A moment bootstrap for the spinless model with two repulsions on the honeycomb lattice at n = 1/6

Spinless fermions move on an infinite two-dimensional lattice with sites A and B in each cell. Each cell's bonds, with the far end's cell offset in brackets, are of two types:
  α: A–B, B–A(1,0), B–A(0,1), with t = 1, V = 2
  β (farther pairs): A–A(1,0), B–B(1,0), A–A(0,1), B–B(0,1), A–A(1,−1), B–B(1,−1), with t = 0, V = 1
Each site has nine bonds.

  H = Σ_bonds [−t T_ij + V n_i n_j],

with T_ij = c†_i c_j + h.c. and n_i = c†_i c_i. There are n = 1/6 fermions per site, or 1/3 per cell, and e is the ground-state energy per site. Which families of operators raise the lower bound on e most?

Bounds on e are rounded outwards (lower ones down, upper ones up), and a tiny safety margin can shift even round values. Gaps and percentages come from the rounded bounds.

For any operators O_a, the matrix ⟨O_a† O_b⟩ is positive semidefinite. The expectation values (moments) of a ground state averaged over the symmetries of H obey this. So the least energy of all symmetric moments that do, and that have the given density, is a lower bound, which a sum of squares certifies. Sites are named by position, so B10 is site B of cell (1,0). The equation of motion
  [c(A11), H] = −[c(B01) + c(B10) + c(B11)] + [n(A01) + n(A02) + n(A10) + n(A12) + n(A20) + n(A21)] c(A11) + 2 [n(B01) + n(B10) + n(B11)] c(A11)
suggests which O to try.

Positive density matrices on single bonds, kept throughout, give e ≥ −0.50001. At that optimum the amplitudes g = ⟨c†_i c_j⟩ around a site have Σg² = 3 × 0.1667² + 6 × 0.0000² ≈ 0.083, within Pauli's limit ⟨n⟩(1 − ⟨n⟩) = 0.167 × 0.833 ≈ 0.139. Operators are taken from windows: those of radius 0 to 3, counted in bonds, around the site A00 hold 1, 10, 31 and 64 sites. Taking as O every c_i and c†_i in the largest window gives −0.41160. With windows of radius 0, 1, 2 and 3 this bound is −0.50001, −0.44096, −0.41756 and −0.41160.

Upper bounds come from trial states. Uncorrelated sites, filled at random, have energy 1/6. A Hartree–Fock state in a tripled cell (densities that differ by up to 0.31 on equivalent sites) gives e ≤ −0.32149. Separate strips holding 22/27 of the bonds, in matrix-product states of bond dimension 50, give e ≤ −0.30754. A gap is the distance from a lower bound to −0.32149, relative to the energy 1/6 + 0.32149 ≈ 0.48816 gained over the uncorrelated sites.

Each round now tries every remaining family and keeps the best. One-site operators fill the window of radius 2, and the others that of radius 1, which has 24 bonds. Here a pair i, j is a bond; a triple i, j, k is any three connected sites; l is two bonds from i; ñ_i = n_i − ½. Adjoints are included. The 6-site ρ is the density matrix of the sites B00 A01 B01 A10 B10 A11. A ground state also has ⟨[H, O]⟩ = 0, which is tried for number-conserving O of low degree whose equation needs no new moments. Each entry is the rise of the rounded lower bound, in percent of the distance 0.09011 from −0.41160 to the upper bound, and 0 stands for anything under 0.05.
family | new moments at first | round 1 | round 2 | round 3
{n_i, c†_i c_j} | 108 | 5.9 | 10.1 | 0
c_i c_j | 33 | 0 | 0.4 | 0.1
ñ_i c_j | 231 | 24.6 | kept | kept
c_i c_j c_k | 460 | 0 | 0.7 | 0.1
c†_i c_l | 63 | 0 | 0 | 0
c_i c_l | 43 | 0 | 0 | 0
ñ_i c_l | 324 | 0 | 25.0 | kept
6-site ρ | 61 | 0 | 2.9 | 0.2
⟨[H, O]⟩ = 0 | 0 | no equations | 0 | 0
Once ñ_i c_j is in, the gain from ñ_i c_l grows from 0% to 25.0%. Most of what {n_i, c†_i c_j} offered in round 2 is also supplied by ñ_i c_l. Most of what 6-site ρ offered in round 2 is also supplied by ñ_i c_l.

In the ladder each row adds to those above it. The last columns are some uncertified means at one optimum. Sums and limits use their unrounded values.
added | moments | largest matrix | seconds for this solve alone | lower bound | gap | T_ij on α | n_i n_j on β | Σg² | Pauli's limit
bonds only | 5 | 2 | <0.1 | −0.50001 | 37% | 0.333 | 0.000 | 0.083 | 0.139
c_i | 39 | 64 | <0.1 | −0.41160 | 18% | 0.274 | 0.000 | 0.103 | 0.139
ñ_i c_j | 270 | 112 | 1 | −0.38944 | 14% | 0.265 | 0.002 | 0.089 | 0.139
ñ_i c_l | 579 | 154 | 4 | −0.36689 | 9.3% | 0.261 | 0.007 | 0.085 | 0.139
6-site ρ | 619 | 154 | 3 | −0.36670 | 9.3% | 0.261 | 0.007 | 0.085 | 0.139
all the others at once | 989 | 154 | 3 | −0.36440 | 8.8% | 0.261 | 0.008 | 0.086 | 0.139

From the bound −0.36670 after round 3, leaving out ñ_i c_j costs 0.03596; c_i costs 0.03137; ñ_i c_l costs 0.02012; 6-site ρ costs 0.00019.

The gap 0.04291 of the best bound splits among the terms of H by the difference of their uncertified means:
term | coefficient per site | mean in the bound | in the best trial state | part of the gap
T_ij on α bonds | −1.5 | 0.2611 | 0.2565 | 0.007
n_i n_j on α bonds | 3 | 0.0012 | 0.0054 | 0.013
n_i n_j on β bonds | 3 | 0.0079 | 0.0157 | 0.023

Result: −0.36440 ≤ e ≤ −0.32149, a gap of 8.8%.